Exactly solvable pieces for the SU(3) Heisenberg model on the bilayer ruby lattice, J = (1/2, 1, 3/4)

SU(3) spins, each with three colours, sit on the infinite bilayer ruby lattice. Its 2D cell has twelve sites (A1 to A12), and A4(0,1) is A4 shifted by (0,1) cells. Each cell's 30 bonds form three symmetry classes:
class 1, J₁ = 1/2: A1–A3, A1–A9, A2–A4, A2–A5, A3–A9, A4–A5, A6–A8, A6–A12, A7–A10, A7–A11, A8–A12, A10–A11 (in a layer, making triangles)
class 2, J₂ = 1: A1–A2, A1–A4(0,1), A2–A9(−1,0), A3–A4(1,0), A3–A5, A5–A9(0,−1), A6–A10(1,0), A6–A11, A7–A8, A7–A12(−1,0), A8–A10(0,1), A11–A12(0,−1) (in a layer, making hexagons)
class 3, J₃ = 3/4: A1–A8, A2–A7, A3–A6, A4–A10, A5–A11, A9–A12 (rungs, making dimers)
H = Σ J Pᵢⱼ counts each bond once, and Pᵢⱼ swaps two sites' colours. Bound the ground-state energy per site, e.

Decimal bounds are rounded outwards (lower ones down, upper ones up). Gaps and percentages come from the printed numbers.

Let pₖ be the mean of ⟨P⟩ over class k. The classes have 1, 1 and 1/2 bonds per site, so e = (1/2)p₁ + p₂ + (3/8)p₃. An operator inequality on a small piece, averaged over its symmetry copies, constrains p₁, p₂ and p₃ in any state. Minimizing e under such constraints gives a lower bound. A piece's sites are numbered as listed. The sum C of all swaps within a set equals Σ (column − row) over the boxes of its Young diagram, which has at most three rows, and subsets' diagrams combine by the Littlewood–Richardson rule. Diagrams are given by row lengths, in the order of the C terms.

Single bonds allow −1 ≤ p₁, p₂, p₃ ≤ 1, so e ≥ −15/8, with the optimum p = (−1, −1, −1).

Stars.
(a) On the three-arm star {A1, A2, A8, A4(0,1)}, P₁₂+P₁₃+P₁₄ = C(1…4) − C(2…4) has minimum −2, at [2,1,1] [2,1] (C = −2, 0), and next −1, at [3,1] [3] (C = 2, 3). Its bonds 1–2, 1–4 (class 2) and 1–3 (class 3) give 2p₂ + p₃ ≥ −2, which the last optimum's −3 violates.
(b) On the four-arm star {A1, A2, A3, A9, A4(0,1)}, P₁₂+P₁₃+P₁₄+P₁₅ = C(1…5) − C(2…5) has minimum −2, at [2,2,1] [2,2] (C = −2, 0) and [3,1,1] [3,1] (C = 0, 2), and next −1, at [4,1] [4] (C = 5, 6). Its bonds 1–3, 1–4 (class 1) and 1–2, 1–5 (class 2) give 2p₁ + 2p₂ ≥ −2, which the last optimum's −4 violates.
(c) The four-arm star {A1, A2, A3, A8, A4(0,1)} has the levels of (b). Its bonds 1–3 (class 1), 1–2, 1–5 (class 2) and 1–4 (class 3) give p₁ + 2p₂ + p₃ ≥ −2, which the last optimum's −4 violates.
By (a), (b) and (c), e = (1/8)(2p₂ + p₃) + (1/8)(2p₁ + 2p₂) + (1/4)(p₁ + 2p₂ + p₃) ≥ −1/4 − 1/4 − 1/2 = −1, now at p = (0, −1, 0).

Simplices gain nothing, as p = (0, −1, 0) still satisfies the one inequality kept for these pieces: 3p₁ ≥ −3, from equal weights on the triangle {A1, A3, A9}.

Complete multipartite pieces.
(d) On the square {A1, A5, A2, A3} (opposite corners first), P₁₃+P₁₄+P₂₃+P₂₄ = C(1…4) − C(3,4) − C(1,2) has minimum −2, at [2,1,1] [2] [1,1] (C = −2, 1, −1) and [2,2] [2] [2] (C = 0, 1, 1), up to swapping like groups of sites, and next 0, for example at [2,1,1] [1,1] [1,1] (C = −2, −1, −1). Its bonds 1–4, 2–3 (class 1) and 1–3, 2–4 (class 2) give 2p₁ + 2p₂ ≥ −2, which the last optimum's −2 just meets.
They gain nothing, as p = (0, −1, 0) still satisfies all 3 inequalities kept for these pieces. The others are 2p₁ + 2p₃ ≥ −2, from equal weights on the square {A1, A6, A3, A8} (opposite corners first); and 2p₂ + 2p₃ ≥ −2, from equal weights on the square {A1, A7, A2, A8} (opposite corners first).

Pieces with weighted inner bonds gain nothing, as p = (0, −1, 0) still satisfies all 7 inequalities kept for these pieces, which aren't listed here.

Trial states give upper bounds.
A group of n sites, antisymmetrized in n colours, has P = −1 inside. Between groups of n and m sites with s colours in common, ⟨P⟩ = s/(nm).
Colour {A1, A2, A4(0,1)} with 1,2,3, {A3, A5, A9(0,−1)} with 1,2,3, {A6, A11, A10(1,0)} with 1,2,3 and {A7, A8, A12(−1,0)} with 1,2,3, and repeat in every cell. Then p₁ = 1/3, p₂ = (8 × (−1) + 4 × 1/3)/12 = −5/9 and p₃ = 1/3, so e ≤ −19/72 < −0.2638.
Random colours have e = 5/8, and the trial state gains 8/9 on that.

Each row keeps the pieces above it, except in the last column. Gaps run from the exact fractions above to the −19/72 of the trial state, relative to that gain.
pieces added | inequalities kept for these pieces (the strongest for each left side) | e ≥ | gap | e ≥ from these and single bonds
single bonds | 6 | −1.8750 | 181% | −1.8750
stars | 13 | −1.0000 | 83% | −1.0000
simplices | 1 | −1.0000 | 83% | −1.8750
complete multipartite pieces | 3 | −1.0000 | 83% | −1.0000
pieces with weighted inner bonds | 7 | −1.0000 | 83% | −1.8750
The last column also rests on:
  for complete multipartite pieces, e = (1/8)p₂ + (1/4)(2p₁ + 2p₂) + (3/16)(2p₂ + 2p₃) ≥ −1/8 − 1/2 − 3/8 = −1
Of the inequalities kept in all rows together, 17 aren't printed above, as no bound in the table needs them.

So −1.0000 ≤ e ≤ −0.2638. The trial state leaves slack 11/9 in (a), 14/9 in (b) and 14/9 in (c). Multiplied by 1/8, 1/8 and 1/4, that is 21%, 26% and 53% of the gap of 53/72. With e ≤ −19/72, single bonds and the lettered inequalities force p₂ ≤ 0.612.

Varying J₃ alone also uses:
  2p₁ + 2p₂ + p₃ ≥ −2, from equal weights on the five-arm star {A1, A2, A3, A8, A9, A4(0,1)}
  2p₁ + 2p₃ ≥ −2, as above
  2p₂ + 2p₃ ≥ −2, as above
The bound is then a broken line:
J₃ | optimal p | e ≥
0 to 3/2 | (0, −1, 0) | −1
3/2 to 2 | (−1/3, −1/3, −2/3) | −1/2 − (1/3)J₃